Li₃H⁹⁺ as a puckered square: a lower bound from the local energy of a combination of Slater functions

An electron moves around these fixed nuclei, with positions (x, y, z) in bohr:
  1: charge 1 at (0.86, 0, 0.28)
  2: charge 3 at (0.21, 0.65, −0.14)
  3: charge 3 at (0.21, −0.65, −0.14)
  4: charge 3 at (−0.44, 0, 0.28)
E is the ground-state energy. In atomic units, without the constant repulsion between the nuclei, H = −∇²/2 + V, where V is the sum over the nuclei of −(charge)/(distance from the nucleus). Write Δ for ∇².
A variational calculation with many Gaussians gives E ≈ −12.262 (computed). The task is to prove a lower bound without a basis set.

Terms that are alike share a coefficient, and are written as sums:
  Σ is over all the nuclei
  Σ_A is over nucleus 1
  Σ_C is over nucleus 4
  Σ_K is over the pairs (1, 2) and (1, 3), 1.0 apart
  Σ_L is over the pairs (2, 4) and (3, 4), 1.0 apart
  Σ_M is over the pair (1, 4), 1.3 apart
  Σ_N is over the pair (2, 3), 1.3 apart
  Σ_T is over the triple (1, 2, 3)
  Σ_U is over the triples (1, 2, 4) and (1, 3, 4)
Inside a sum, a, b and d are the electron's distances from the first, second and third nucleus. So |∇a| = 1 and Δa = 2/a, and c = ∇a·∇b is the cosine of the angle between the directions to the two nuclei. Also r² = x² + y² + z².

For a positive function P, which may have cusps but no kink across a surface, the local energy of φ = P is
  W = Hφ/φ = V − ΔP/(2P).
For any state ψ, integration by parts gives ⟨ψ|H − W|ψ⟩ = ∫|∇ψ − ψ∇φ/φ|²/2 ≥ 0, so E ≥ inf W (Barta's inequality). If P is a linear combination of fixed functions, W ≥ a given bound is one linear constraint on the coefficients for each point, so the best bound comes from linear programs, and needs no integrals. Only a few constraints are active. Adding a multiple of f to P changes W at the rate ((V − W)f − Δf/2)/P. The sum of these rates, weighted by the active constraints' Lagrange multipliers, is the rate at which the best bound starts to change, so it gives the coefficient's sign. The exception is an f that outgrows P far away, as a negative coefficient would then make P negative. Limits are for ε → 0⁺. Where W diverges, the constraint is that its leading coefficient is not negative, and the rates are those of that coefficient. The rates use the printed coefficients. Multipliers and optimized values are only computed. The multipliers add up to 1, apart from those where W diverges, and negligible ones are left out. “Proved” means that P > 0 and W ≥ the bound were verified for all configurations by interval arithmetic on boxes, with 1/r as a coordinate far away, and with each pole bounded through its coefficient. Proved bounds are rounded down, and the gaps and their percentages come from the bounds and E as printed.

Far away, W tends to −k²/2 if P falls off as exp(−kr), so the bound can only approach E if k ≤ √(−2E) ≈ 4.95. Start with equal orbitals on all the nuclei, P = Σ(exp(−4.2a)). At a nucleus, W has a pole with coefficient 4.2/P minus the charge. For one nucleus of each kind:
  nucleus 1: P ≈ 1.033, coefficient 3.066
  nucleus 2: P ≈ 1.033, coefficient 1.066
  nucleus 4: P ≈ 1.033, coefficient 1.066
No pole is negative, and E ≥ −17.6 is proved, which leaves a gap of 5.3 to the computed E. W is lowest at (0.09, 0, 0.01), 0.59 from nucleus 4, which is constraint (1).

Each new term comes from a scan of simple ones, with exponents and constants sized from the variational calculation. Every candidate in turn is added, with all the coefficients roughly optimized, and is set aside if that fails or makes them very large. One of the rest is picked by how close its bound comes to the computed E, with a penalty for a long formula. The other candidates shown are sampled afterwards, favouring those that gain, but leaving out any that beat it or nearly tie. Pairs of the candidates shown are tried too, though some may be skipped. A pair is kept only if it looks clearly better than those tried that include the term picked and have no tiny coefficient. The search also tries dropping a term that it added earlier. These tries are reported only when they are adopted.

Round 1. About 150 candidates are tried for a term βf, including these:
  f = Σ_A(a exp(−4.2a)), Δf = Σ_A((2/a − 16.8 + 17.64a) exp(−4.2a)). It outgrows P far away, so β ≥ 0.
  f = Σ_C(exp(−6a)), Δf = Σ_C((36 − 12/a) exp(−6a)).
  f = r² exp(−4.2√(0.2 + r²)), Δf = (6 + 17.64r⁴/(0.2 + r²) + 4.2r⁴/((0.2 + r²)√(0.2 + r²)) − 29.4r²/√(0.2 + r²)) exp(−4.2√(0.2 + r²)). It outgrows P far away, so β ≥ 0.
  f = Σ_C(a² exp(−6a)), Δf = Σ_C((6 − 36a + 36a²) exp(−6a)).
  f = Σ_N(exp(−3a − 3b)), Δf = Σ_N((−6/a − 6/b + 18 + 18c) exp(−3a − 3b)).
  f = exp(−4.2√(0.5 + r²)), Δf = (17.64r²/(0.5 + r²) + 4.2r²/((0.5 + r²)√(0.5 + r²)) − 12.6/√(0.5 + r²)) exp(−4.2√(0.5 + r²)).
  f = Σ_U(exp(−1.4a − 1.4b − 1.4d)).
With all the coefficients optimized again:
  f | rate at (1) | best β | bound
  Σ_A(a exp(−4.2a)) | 0.28 | 3.2 | −17.2
  Σ_C(exp(−6a)) | −0.67 | −0.37 | −17.3
  r² exp(−4.2√(0.2 + r²)) | −1.7 | no gain (meaning under about 1% of what is left to gain)
  Σ_C(a² exp(−6a)) | 0.27 | 8.2 | −16.6
  Σ_N(exp(−3a − 3b)) | 0.73 | 16 | −16.0
  exp(−4.2√(0.5 + r²)) | 2.4 | 6.5 | −14.3
  Σ_U(exp(−1.4a − 1.4b − 1.4d)) | 3.4 | 5.6 | −13.9
Keep Σ_U(exp(−1.4a − 1.4b − 1.4d)), so that P = Σ(exp(−4.2a)) + β Σ_U(exp(−1.4a − 1.4b − 1.4d)).
With β = 6, E ≥ −13.89 is proved, which leaves a gap of 1.6.
At the optimum, the active constraint is:
  (1) (−0.41, 0, −0.05), 0.33 from nucleus 4: multiplier 1

Round 2. About 150 candidates are tried for a term γf, including these:
  f = Σ_L(exp(−2.1a − 2.1b)), Δf = Σ_L((−4.2/a − 4.2/b + 8.82(1 + c)) exp(−2.1a − 2.1b)).
  f = Σ_M(b² exp(−4.2a)), Δf = Σ_M((6 − 8.4b²/a + 17.64b² − 16.8bc) exp(−4.2a)). It outgrows P far away, so γ ≥ 0.
  f = Σ_M((a − b)² exp(−2.1a − 2.1b)), Δf = Σ_M((4(a − b)/a − 4.2(a − b)²/a − 4(a − b)/b − 4.2(a − b)²/b + 4(1 − c) + 8.82(1 + c)(a − b)²) exp(−2.1a − 2.1b)).
  f = Σ_K(ab exp(−2.1a − 2.1b)), Δf = Σ_K((2a/b + 2b/a − 4.2a(2 + c) − 4.2b(2 + c) + 2c + 8.82ab(1 + c)) exp(−2.1a − 2.1b)). It outgrows P far away, so γ ≥ 0.
With all the coefficients optimized again:
  f | rate at (1) | best γ | bound
  Σ_L(exp(−2.1a − 2.1b)) | 0.56 | 1.7 | −13.47
  Σ_M(b² exp(−4.2a)) | −0.022 | no gain
  Σ_M((a − b)² exp(−2.1a − 2.1b)) | 0.15 | 0.99 | −13.75
  Σ_K(ab exp(−2.1a − 2.1b)) | −0.064 | no gain
Keep Σ_L(exp(−2.1a − 2.1b)), so that P = Σ(exp(−4.2a)) + β Σ_U(exp(−1.4a − 1.4b − 1.4d)) + γ Σ_L(exp(−2.1a − 2.1b)).
With γ = 2 and β = 4, E ≥ −13.5 is proved, which leaves a gap of 1.2.
At the optimum, the active constraint is:
  (1) (0.24, 0.38, −0.3), 0.32 from nucleus 2: multiplier 1

Round 3. About 140 candidates are tried for a term δf, including these:
  f = Σ_C(a² exp(−6a)).
  f = x exp(−4.2√(0.5 + r²))/(0.5 + r²), Δf = (−21x/((0.5 + r²)√(0.5 + r²)) − 10x/(0.5 + r²)² + 17.64r²x/(0.5 + r²)² + 21r²x/((0.5 + r²)²√(0.5 + r²)) + 8r²x/(0.5 + r²)³) exp(−4.2√(0.5 + r²)).
  f = Σ_N((a + b) exp(−2.1a − 2.1b)), Δf = Σ_N((2/a − 4.2(a + b)/a + 2/b − 4.2(a + b)/b − 8.4(1 + c) + 8.82(1 + c)(a + b)) exp(−2.1a − 2.1b)). It outgrows P far away, so δ ≥ 0.
  f = Σ_N(exp(−2.1a − 2.1b)), Δf = Σ_N((−4.2/a − 4.2/b + 8.82(1 + c)) exp(−2.1a − 2.1b)).
  f = Σ_L(b² exp(−4.2a)), Δf = Σ_L((6 − 8.4b²/a + 17.64b² − 16.8bc) exp(−4.2a)). It outgrows P far away, so δ ≥ 0.
  f = Σ_M(exp(−4.2b)/(0.5 + a)), Δf = Σ_M((−8.4/(b(0.5 + a)) + 17.64/(0.5 + a) − 2/(a(0.5 + a)²) + 8.4c/(0.5 + a)² + 2/(0.5 + a)³) exp(−4.2b)).
With all the coefficients optimized again:
  f | rate at (1) | best δ | bound
  Σ_C(a² exp(−6a)) | −0.022 | −1.4 | −13.45
  x exp(−4.2√(0.5 + r²))/(0.5 + r²) | 0.056 | 1.0 | −13.43
  Σ_N((a + b) exp(−2.1a − 2.1b)) | 0.24 | 2.3 | −13.19
  Σ_N(exp(−2.1a − 2.1b)) | 0.36 | 2.1 | −13.04
  Σ_L(b² exp(−4.2a)) | −0.62 | no gain
  Σ_M(exp(−4.2b)/(0.5 + a)) | −0.12 | −0.19 | −13.46
Keep Σ_N(exp(−2.1a − 2.1b)), so that P = Σ(exp(−4.2a)) + β Σ_U(exp(−1.4a − 1.4b − 1.4d)) + γ Σ_L(exp(−2.1a − 2.1b)) + δ Σ_N(exp(−2.1a − 2.1b)).
With δ = 2, γ = 2.3 and β = 1.8, E ≥ −13.05 is proved, which leaves a gap of 0.79.
At the optimum, the active constraints are:
  (1) (−0.51, 0, −0.01), 0.30 from nucleus 4: multiplier 0.46
  (2) (0.51, 0.49, −0.06), 0.35 from nucleus 2: multiplier 0.41
  (3) (−0.29, 0, 0.5), 0.27 from nucleus 4: multiplier 0.13

Round 4. So far k = 4.2. Try other values in P = Σ(exp(−ka)) + β Σ_U(exp(−ka/3 − kb/3 − kd/3)) + γ Σ_L(exp(−0.5ka − 0.5kb)) + δ Σ_N(exp(−0.5ka − 0.5kb)), with k/3 rounded up to two digits, optimizing the coefficients for each:
  k = 3.5: −14.39
  k = 3.9: −13.23
  k = 4.2: −13.04
  k = 4.3: −13.12
  k = 4.6: −13.64
  k = 4.9: −14.48
So k stays at 4.2.

Round 5. About 140 candidates are tried for a term ηf, including these:
  f = Σ_A(exp(−4.2a)), Δf = Σ_A((17.64 − 8.4/a) exp(−4.2a)).
  f = Σ_M(exp(−4.2a)/(1 + b)), Δf = Σ_M((−8.4/(a(1 + b)) + 17.64/(1 + b) − 2/(b(1 + b)²) + 8.4c/(1 + b)² + 2/(1 + b)³) exp(−4.2a)).
  f = Σ_N(exp(−2.1a − 4.2b) + exp(−4.2a − 2.1b)), Δf = Σ_N((−4.2/a − 8.4/b + 4.41(5 + 4c)) exp(−2.1a − 4.2b) + (−8.4/a − 4.2/b + 4.41(5 + 4c)) exp(−4.2a − 2.1b)).
  f = Σ_A(a² exp(−4.2a)), Δf = Σ_A((6 − 25.2a + 17.64a²) exp(−4.2a)). It outgrows P far away, so η ≥ 0.
  f = Σ_L((b² − a²) exp(−6b)), Δf = Σ_L((12a²/b − 36b − 36a² + 24ac + 36b²) exp(−6b)).
  f = Σ_K(exp(−4.2a)/(1 + b)), Δf = Σ_K((−8.4/(a(1 + b)) + 17.64/(1 + b) − 2/(b(1 + b)²) + 8.4c/(1 + b)² + 2/(1 + b)³) exp(−4.2a)).
  f = Σ_T((a + b + d) exp(−1.4a − 1.4b − 1.4d)). It outgrows P far away, so η ≥ 0.
With all the coefficients optimized again:
  f | rates at (1), (2), (3) | weighted sum | best η | bound
  Σ_A(exp(−4.2a)) | −0.036, −0.44, −0.093 | −0.21 | −0.98 | −12.88
  Σ_M(exp(−4.2a)/(1 + b)) | −0.026, −0.20, −0.047 | −0.10 | −1.7 | −12.89
  Σ_N(exp(−2.1a − 4.2b) + exp(−4.2a − 2.1b)) | −0.053, 0.065, −0.042 | −0.0032 | no gain
  Σ_A(a² exp(−4.2a)) | −0.038, 0.039, −0.064 | −0.0098 | no gain
  Σ_L((b² − a²) exp(−6b)) | 2.0, 0.0028, 0.28 | 0.96 | 0.036 | −13.01
  Σ_K(exp(−4.2a)/(1 + b)) | −0.041, −0.28, −0.10 | −0.15 | −0.88 | −12.94
  Σ_T((a + b + d) exp(−1.4a − 1.4b − 1.4d)) | −0.17, 0.33, −0.22 | 0.029 | no gain
Keep Σ_A(exp(−4.2a)), so that P = Σ(exp(−4.2a)) + β Σ_U(exp(−1.4a − 1.4b − 1.4d)) + γ Σ_L(exp(−2.1a − 2.1b)) + δ Σ_N(exp(−2.1a − 2.1b)) + η Σ_A(exp(−4.2a)).
With η = −0.98, δ = 1.6, γ = 2.3 and β = 1.1, E ≥ −12.89 is proved, which leaves a gap of 0.63.

In all, P = Σ(exp(−4.2a)) + 1.1 Σ_U(exp(−1.4a − 1.4b − 1.4d)) + 2.3 Σ_L(exp(−2.1a − 2.1b)) + 1.6 Σ_N(exp(−2.1a − 2.1b)) − 0.98 Σ_A(exp(−4.2a))
gives E ≥ −12.89. The gap is 5.1% of the binding energy, −E.